Lower bounds from spin-reflection positivity for a C₁₁H₁₁ radical with one square in the Pariser–Parr–Pople model

The molecule is C₁₁H₁₁, with the SMILES [CH2]C=C(C=C)C=C1C=CC1=C. Its 11 carbons, numbered in that order, have one π orbital each, and the 11 bonds are 1–2–3–4–5, 6–7–8–9–10–11, 3–6 and 7–10. The Hamiltonian is H = −t Σ hᵢⱼ + U Σ nᵢ↑nᵢ↓ + Σ Vᵢⱼ(nᵢ − 1)(nⱼ − 1), where hᵢⱼ = Σσ (c†ᵢσ cⱼσ + h.c.) hops along a bond. Here t = 2.4 eV and U = 8 eV. The geometry is idealized as flat, with bonds of 1.4 Å, regular rings, radial bonds from the rings and 120° angles in the chains; 1–2–3–4, 6–3–4–5, 2–3–6–7 and 3–6–7–10 are trans. The last sum has each pair of atoms once. At r Å apart, Vᵢⱼ is the screened form U/(2√(1 + 0.6117r²)) rounded to 0.01 eV, which at the shortest distances gives 2.70 eV at 1.40 Å, 2.17 eV at 1.98 Å and 1.87 eV at 2.42 Å.

E(M) is the lowest energy of this finite lattice model with 11 π electrons and Sᶻ = M, that is, with total spin at least M. We certify these energies and the spin gap.

Bounds are rounded outwards (lower ones down, upper ones up), unless marked ≈. Differences and percentages come from the printed numbers, and errors marked < are rounded up.

Atoms 1, 3, 5, 7, 9 and 11 form one sublattice, against five in the other, and we start from half the difference, M = 1/2. Exchange particles and holes for the down spins, with a sign on one sublattice. A state becomes a 462×462 matrix W, indexed by the occupations a of six up electrons and b of six down holes. H acts as L(W) = TW + WT + D∘W, where T is the spinless hopping, ∘ multiplies entries, and D(a, b) = ½Σᵢⱼ Vᵢⱼ(aᵢ − bᵢ)(aⱼ − bⱼ) with Vᵢᵢ = 8 eV. Moving one electron from atom 1 to 2 costs D = 8 − 2.7 = 5.3 eV. The matrix V has no eigenvalue below 4.59 eV, so the cross term −a·Vb is minus a Gram matrix.

Replacing a Hermitian W by |W| can't raise that term and changes no other, so some lowest state has W₀ ⪰ 0 (Lieb). If W ≻ 0 and L(W) ⪰ eW, then E(1/2) tr(W₀W) = tr(W₀L(W)) ≥ e tr(W₀W). This matrix form of Barta's bound needs only 462×462 factorizations for 213,444 amplitudes. The Hückel levels are ±5.552, ±4.532, ±2.400, ±2.033, ±1.450 and 0 eV. W = 1 has L(W) = 2T, so the lowest six give e ≈ 2×(−15.967) = −31.934 eV. The best determinant found gives −18.04184 eV and a converged Lanczos vector −20.09343 eV. Errors below are measured from the latter, as shares of the correlation energy between the two, 2.05159 eV.

The matrix exp(−βT) is a projected spin-density-wave state, and multiplying its entries by exp(−gD), a Jastrow factor, keeps it positive (β and g are in 1/eV). With tr W² = 1 and δ = 10⁻⁷ added to the diagonal, the largest e and the Rayleigh quotient bracket E(1/2) (a dash is below −100):

β | g = 0 | g = 0.02 | g = 0.05 | g = 0.07 | g = 0.1
0.2 | [−22.7, −16.3] | [−23.1, −15.7] | [−23.9, −14.6] | [−24.4, −13.8] | [−25.2, −12.5]
0.4 | [–, −18.4] | [−54, −18.7] | [−21.3, −18.7] | [−21.6, −18.3] | [−22.4, −17.5]
0.5 | [–, −18.3] | [−82, −18.9] | [−25.2, −19.26] | [−21.02, −19.15] | [−21.8, −18.5]
1 | [–, −17.5] | [–, −18.4] | [−51, −19.46] | [−36, −19.76] | [−28.4, −19.72]
2 | [–, −17.0] | [–, −18.1] | [−88, −19.18] | [−68, −19.56] | [−51, −19.67]
5 | [–, −16.9] | [–, −18.0] | [–, −19.11] | [–, −19.51] | [–, −19.63]

The best lower bound here, at β = 0.5 and g = 0.07, errs by 45%, and the best upper bound, at β = 1 and g = 0.07, by 16%. The latter state's own lower bound is worse than that of W = 1. Lanczos vectors grown from W = 1 needn't be positive, so δ is tuned for their lower bounds.

steps | least eigenvalue of W | δ | E(1/2) ≥ | error | E(1/2) ≤ | error
4 | −0.03 | 0.1 | −25.02 | 240% | −16.487 | 176%
8 | −0.009 | 0.1 | −22.58 | 121% | −19.566 | 26%
12 | −0.02 | 0.3 | −25.48 | 263% | −20.021 | 3.5%
16 | −0.002 | 0.03 | −24.27 | 204% | −20.0879 | 0.27%
24 | −7×10⁻⁵ | 0.001 | −22.12 | 99% | −20.09337 | 0.0029%
32 | −10⁻⁵ | 10⁻⁴ | −20.80 | 34% | −20.09343 | <0.0005%

After 95 Lanczos steps, W's eigenvalues begin 0.853, 0.253, 0.213, 0.200 and 0.181, and two of the 462 are below 10⁻⁷. With δ = 10⁻⁹ it proves −20.09344 ≤ E(1/2) ≤ −20.09343 eV, in 3.9 s. Other sectors go the same way.

M | size of W | free electrons | E(M) ≥ | E(M) ≤ | E(M) − E(M − 1)
1/2 | 462 | −31.934 | −20.0935 | −20.0934 | –
3/2 | 330 | −29.034 | −18.2840 | −18.2839 | [1.8094, 1.8096]
5/2 | 165 | −24.968 | −15.7786 | −15.7785 | [2.5053, 2.5055]
7/2 | 55 | −20.168 | −12.9341 | −12.9340 | [2.8444, 2.8446]
9/2 | 11 | −11.104 | −7.0999 | −7.0998 | [5.8341, 5.8343]
11/2 | 1 | 0.000 | 0.0000 | 0.0000 | [7.0998, 7.0999]

So the ground state is a doublet, and the lowest state of higher spin is 1.8094 to 1.8096 eV above it, against 2.900 eV for free electrons.